Ising model on the close-packed bilayer, with J₁, J₁′, J₃ and J₄

The infinite close-packed bilayer consists of the integer points (x, y, z) with z = 0 or 1 and x − y ≡ z mod 3, with metric R² = x² + xy + y² + 2z². Each site has a spin σ = ±1, and H = Σ J σᵢσⱼ, counting each pair once, with couplings labelled by symmetry class.

class | R² | example | pairs per site
1 | 3 | (0,0,0) to (1,1,0), Δz = 0 | 3
1′ | 3 | (0,0,0) to (1,0,1), Δz = ±1 | 3/2
3 | 9 | (0,0,0) to (3,0,0), Δz = 0 | 3
4 | 12 | (0,0,0) to (2,2,0) | 3

Bound the ground-state energy per site, E₀, for (J₁, J₁′, J₃, J₄) = (−3, 1, 1, 1), (4, −1, −1, 1), (4, 4, 2, 1), (3, 3, 1, 1) and (3, −2, 3, 1).

With spatial averages C = ⟨σᵢσⱼ⟩, the energy per site is E = 3J₁C₁ + (3/2)J₁′C₁′ + 3J₃C₃ + 3J₄C₄. An inequality that holds in every state of a small cluster can be averaged over all the cluster's symmetry images. That makes it a linear constraint on these moments in any configuration, periodic or not. Below, a, b, c, … are the values on a cluster's sites, in order, and brackets give the classes of their pairs. Each step adds a constraint that the last optimum violates, and minimizes E again. The steps were picked from a wider search, with the final certificate known.

For (−3, 1, 1, 1), E = −9C₁ + (3/2)C₁′ + 3C₃ + 3C₄. Term by term, E ≥ −33/2 at the moments (C₁, C₁′, C₃, C₄) = (1, −1, −1, −1).
On the straight row a (0,0,0), b (1,1,0), c (2,2,0) [ab, bc in class 1; ac in 4], ⟨(a−b+c)²⟩ = 3 − 4C₁ + 2C₄ ≥ 1, as the sum is odd, so L₁ = 1 − 2C₁ + C₄ ≥ 0. It was −2 at the last optimum; now linear programming gives E ≥ −21/2 at (1, −1, −1, 1).
On the triangle a (0,0,0), b (3,0,0), c (1,1,0) [ac, bc in 1; ab in 3], (a+b−c)² ≥ 1 gives L₂ = 1 − 2C₁ + C₃ ≥ 0. It was −2; now E ≥ −15/2 at (0, −1, −1, −1).
On (0,0,0), (3,0,0), (0,3,0) [all pairs in class 3], (a+b+c)² ≥ 1 gives L₃ = 1 + 3C₃ ≥ 0. It was −2; now E ≥ −13/2 at (1/3, −1, −1/3, −1/3).
On (0,0,0), (1,1,0), (1,0,1) [ab in 1; ac, bc in 1′], (a+b+c)² ≥ 1 gives L₄ = 1 + C₁ + 2C₁′ ≥ 0. It was −2/3; now E ≥ −6 at (1/3, −2/3, −1/3, −1/3).
The certificate is E + 6 = 3L₁ + (15/8)L₂ + (3/8)L₃ + (3/4)L₄, in which no term is negative. From above, a search of periodic cells suggests σ = −1 only where x − y + z ≡ 0, 1 mod 4 (8-site cell). Per cell 8 of 24, 10 of 12, 16 of 24 and 16 of 24 pairs are antiparallel, which matches the optimum, so E₀ = −6.
Relative to the ordering energy (a uniformly random configuration’s energy minus this one’s), 6, the gap went 175%, 75%, 25%, 8.3%, 0, and dropping one constraint reopens it to 75% (L₁), 42% (L₂), 13% (L₃) or 8.3% (L₄). As C₁ = 1/3 − (1/2)L₂ + (1/6)L₃, any configuration within ε of E₀ has 1/3 − (4/15)ε ≤ C₁ ≤ 1/3 + (4/9)ε.

For (4, −1, −1, 1), E = 12C₁ − (3/2)C₁′ − 3C₃ + 3C₄. With L₁ to L₄, E ≥ −39/2 at (−1, 1, 1, −1).
On (0,0,0), (1,1,0), (−1,2,0) [all pairs in class 1], (a+b+c)² ≥ 1 gives L₅ = 1 + 3C₁ ≥ 0. It was −2; now E ≥ −23/2 at (−1/3, 1, 1, −1).
On (0,0,0), (2,2,0), (−2,4,0) [all pairs in class 4], (a+b+c)² ≥ 1 gives L₆ = 1 + 3C₄ ≥ 0. It was −2; now E ≥ −19/2 at (−1/3, 1, 1, −1/3).
On the sites of L₄, (a+b−c)² ≥ 1 gives L₇ = 1 + C₁ − 2C₁′ ≥ 0. It was −4/3; now E ≥ −17/2 at (−1/3, 1/3, 1, −1/3).
On a (2,−1,0), b (0,0,0), c (−2,1,0), d (0,3,0), e (1,0,1), f (−1,1,1) [ab, bc, ef in 1; ae, be, bf, cf in 1′; bd in 3; af, ce, de, df in a further class 3′, with R² = 9; ac, ad, cd in 4], ⟨(a+2b+c−d−e−f)²⟩ = 9 + 10C₁ − 12C₁′ − 4C₃ − 2C₄ ≥ 1, so L₈ = 4 + 5C₁ − 6C₁′ − 2C₃ − C₄ ≥ 0. It was −4/3; now E ≥ −49/6 at (−1/3, 1/9, 1, −1/3).
The certificate is E + 49/6 = (43/12)L₅ + (13/12)L₆ + (1/4)L₈ + (5/2)(1 − C₃). Take σ = −1 only where x ≡ 0 mod 3 (6-site cell). Per cell 12 of 18, 4 of 9, 0 of 18 and 12 of 18 pairs are antiparallel, which matches the optimum, so E₀ = −49/6.
Relative to the ordering energy, 49/6, the gap went 139%, 41%, 16%, 4.1%, 0, and dropping one constraint reopens it to 47% (L₅), 27% (L₆) or 4.1% (L₈). The simpler choice of σ = −1 only where x + y + z ≡ 0 mod 2 (4-site cell) has moments (−1/3, 1/3, −1/3, 1), so the certificate's nonzero terms are L₆ = 4 and 1 − C₃ = 4/3, and it lies (13/12)·4 + (5/2)·(4/3) = 23/3 above the lower bound.

For (4, 4, 2, 1), E = 12C₁ + 6C₁′ + 6C₃ + 3C₄. With L₁ to L₈, E ≥ −9 at (−1/3, −1/3, −1/3, −1/3).
On a (2,−1,0), b (0,0,0), c (3,0,0), d (2,2,0), e (0,3,0) [ab, ac, cd, de in 1; ad, bc, be, ce in 3; ae, bd in 4], ⟨(a+b+c+d+e)²⟩ = 5 + 8C₁ + 8C₃ + 4C₄ ≥ 1, so L₉ = 1 + 2C₁ + 2C₃ + C₄ ≥ 0. It was −2/3; now E ≥ −7 at (−1/3, −1/3, −1/3, 1/3).
On a (0,0,0), b (1,1,0), c (−1,2,0), d (2,2,0), e (0,3,0) [ab, ac, bc, bd, be, ce, de in 1; ae, cd in 3; ad in 4], ⟨(a+b+c+d+e)²⟩ = 5 + 14C₁ + 4C₃ + 2C₄ ≥ 1, so L₁₀ = 2 + 7C₁ + 2C₃ + C₄ ≥ 0. It was −2/3; now E ≥ −33/5 at (−1/5, −2/5, −1/3, 1/15).
On the centred hexagon a (2,−1,0), b (0,0,0), c (3,0,0), d (1,1,0), e (−1,2,0), f (2,2,0), g (0,3,0) [ab, ac, ad, bd, be, cd, cf, de, df, dg, eg, fg in 1; ae, af, bc, bg, cg, ef in 3; ag, bf, ce in 4], ⟨(a+b+c+d+e+f+g)²⟩ = 7 + 24C₁ + 12C₃ + 6C₄ ≥ 1, so L₁₁ = 1 + 4C₁ + 2C₃ + C₄ ≥ 0. It was −2/5; now E ≥ −6 at (0, −1/2, −1/3, −1/3).
The certificate is E + 6 = (1/2)L₃ + 3L₄ + (1/4)L₆ + (9/4)L₁₁. Take σ = −1 only where 4x + 3y − z ≡ 0, 1, 2, 3 mod 8 (16-site cell). Per cell 24 of 48, 18 of 24, 32 of 48 and 32 of 48 pairs are antiparallel, which matches the optimum, so E₀ = −6.
Relative to the ordering energy, 6, the gap went 50%, 17%, 10%, 0, and dropping one constraint reopens it to 50% (L₄) or 10% (L₁₁). Dropping just L₃ or L₆ costs nothing. For general couplings the multipliers are (J₁′ + 8J₃ − 4J₁)/8 on L₃, 3J₁′/4 on L₄, (J₁′ + 16J₄ − 4J₁)/16 on L₆ and (12J₁ − 3J₁′)/16 on L₁₁. Varying J₁′ alone, the proof holds for 0 ≤ J₁′ ≤ 16. Below 0 the structure is beaten by σ = −1 only where 4x + 3y + z ≡ 0, 1, 3, 6 mod 8 (16-site cell), with moments (0, 1/2, −1/3, −1/3). Above 16 it is beaten by σ = −1 only where x − y + z ≡ 0, 1 mod 4 (8-site cell), with moments (1/3, −2/3, −1/3, −1/3).

For (3, 3, 1, 1), E = 9C₁ + (9/2)C₁′ + 3C₃ + 3C₄. With L₁ to L₁₁, E ≥ −9/2 at (−1/3, −1/3, 1/3, −1/3).
The certificate is E + 9/2 = (9/4)L₄ + (1/4)L₅ + (1/2)L₆ + (3/2)L₁₁. Take σ = −1 only where y + 2z ≡ 0, 1 mod 4 (8-site cell). Per cell 16 of 24, 8 of 12, 8 of 24 and 16 of 24 pairs are antiparallel, which matches the optimum, so E₀ = −9/2.
Relative to the ordering energy, 9/2, dropping one constraint reopens the gap to 67% (L₄), 22% (L₆) or 11% (L₁₁). Dropping just L₅ costs nothing. For general couplings the multipliers are 3J₁′/4 on L₄, (4J₁ − J₁′ − 8J₃)/4 on L₅, (2J₄ − J₃)/2 on L₆ and 3J₃/2 on L₁₁. Varying J₃ alone, the proof holds for 0 ≤ J₃ ≤ 9/8. Above 9/8 the structure is beaten by σ = −1 only where 4x + 3y − z ≡ 0, 1, 2, 3 mod 8 (16-site cell), with moments (0, −1/2, −1/3, −1/3).

For (3, −2, 3, 1), E = 9C₁ − 3C₁′ + 9C₃ + 3C₄. With L₁ to L₁₁, E ≥ −11/2 at (0, 1/2, −1/3, −1/3).
The certificate is E + 11/2 = (7/4)L₃ + (3/8)L₆ + (3/2)L₇ + (15/8)L₁₁. Take σ = −1 only where 4x + 3y + z ≡ 0, 1, 3, 6 mod 8 (16-site cell). Per cell 24 of 48, 6 of 24, 32 of 48 and 32 of 48 pairs are antiparallel, which matches the optimum, so E₀ = −11/2.
Relative to the ordering energy, 11/2, dropping one constraint reopens the gap to 36% (L₃), 18% (L₇) or 5.5% (L₁₁). Dropping just L₆ costs nothing. The simpler choice of σ = −1 only where x + y + z ≡ 0 mod 2 (4-site cell) has moments (−1/3, 1/3, −1/3, 1), so the certificate's nonzero term is L₆ = 4, and it lies (3/8)·4 = 3/2 above the lower bound.

The searches whose results were kept took 0.8 s.